Three proposed lower bounds for He₂³⁺ at R = 0.9

In atomic units and in the continuum, h = −∇²/2 − 2/r₁ − 2/r₂, with the centres fixed 0.9 apart. E is its lowest level.
Test these claims.
(a) exp(−2r₁ − 2r₂) has the local energy −4 − 4·cos θ, with θ the angle at the electron. Where r₁ = r₂ = 0.9, θ = 60°, and the electron is mostly closer, so E ≥ −4 − 2.
(b) Each centre binds the electron by at most its own 1s energy, so E ≥ −2 − 2.
(c) Give the centres 2/3 and 1/3 of the kinetic energy: E ≥ −2/(2/3) − 2/(1/3).

Final and intermediate bounds are rounded outwards (lower ones down, upper ones up), with their coefficients and those of P rounded in the safe direction. Gaps come from the printed bounds.

1. A bound that holds. Put ξ = (r₁ + r₂)/0.9, η = (r₂ − r₁)/0.9, x = η² and ψ = (ξ + c)^σ·e^(−pξ)P(x), with σ = 3.6/(2p) − 1. Then hψ/ψ + 2p²/0.9² = (GP/P − f)/(2r₁r₂), where y = 1/(ξ + c),
f = σ[2pc + σ + 1 − 2(p(c² − 1) + cσ)y + (σ − 1)(c² − 1)y²] and GP = (1 − x)(p²P − 2P′ − 4xP″) + 4xP′.
By Barta's inequality, P > 0 and GP ≥ P·max f prove that h is at least −2p²/R², with R the distance between the centres. P comes from the power series, and a polynomial is nonnegative on [0, 1] if its coefficients' running sums are.
At p = 1.37, σ = 3.6/2.74 − 1 ≈ 0.31387, and c = 0.9 gives f ≤ 1.187 − 0.013y + 0.041y² ≤ 1.192 for 0 < y ≤ 1/1.9.
P = 1 + 0.3424x + 0.0343x² has GP − 1.192P = 0.0001 + 0.00040976x + 0.06684151x² − 0.06437767x³, with running sums 0.0001, 0.00050976, 0.06735127, 0.0029736.
So E ≥ −2·1.37²/0.9² ≥ −4.635.

2. A trial state. Take e^(−1.25ξ)Y with Y = 1 + 0.4η². The volume element is (ξ² − η²)dξ dη. So for charges Z₁ and Z₂ and a decay rate w in ξ, ⟨h⟩ = 2⟨w²(ξ² − 1) + (1 − η²)Y′²/Y² − R(Z₁ + Z₂)ξ − R(Z₁ − Z₂)η⟩/(R²⟨ξ² − η²⟩), with separate averages over ξ and η. The weight e^(−2.5ξ) on ξ > 1 gives ⟨ξ⟩ = 1.4 and ⟨ξ²⟩ = 2.12. Also
Y² = 1 + 0.8η² + 0.16η⁴ and (1 − η²)Y′² = 0.64η² − 0.64η⁴.
The weight Y² has mean 487/375 on |η| < 1, and gives ⟨η²⟩ = 1355/3409 and ⟨(1 − η²)Y′²/Y²⟩ = 32/487. So
⟨h⟩ ≈ 2(1.25²·1.12 + 0.065708 − 3.6·1.4)/(0.9²(2.12 − 0.39748)), and ⟨h⟩ ≤ −4.621.

3. The claims.
(a) comes to −6. That's true, as E ≥ −4.635, but the argument fails. Barta's bound needs the least local energy anywhere, however unlikely the place. On the axis beyond either centre θ = 0, which gives −8.
(b) comes to −4, and is false: the trial state lies at least 0.621 below it. Each 1s energy uses the whole kinetic energy, and h has it only once.
(c) comes to −9, and is sound. The best share for the first is 1/2, which gives −8.

Result: −4.635 ≤ E ≤ −4.621. Relative to the trial state's total binding, 4.621, the gaps are 0.30% (local energy) and 94.8% (claim (c)).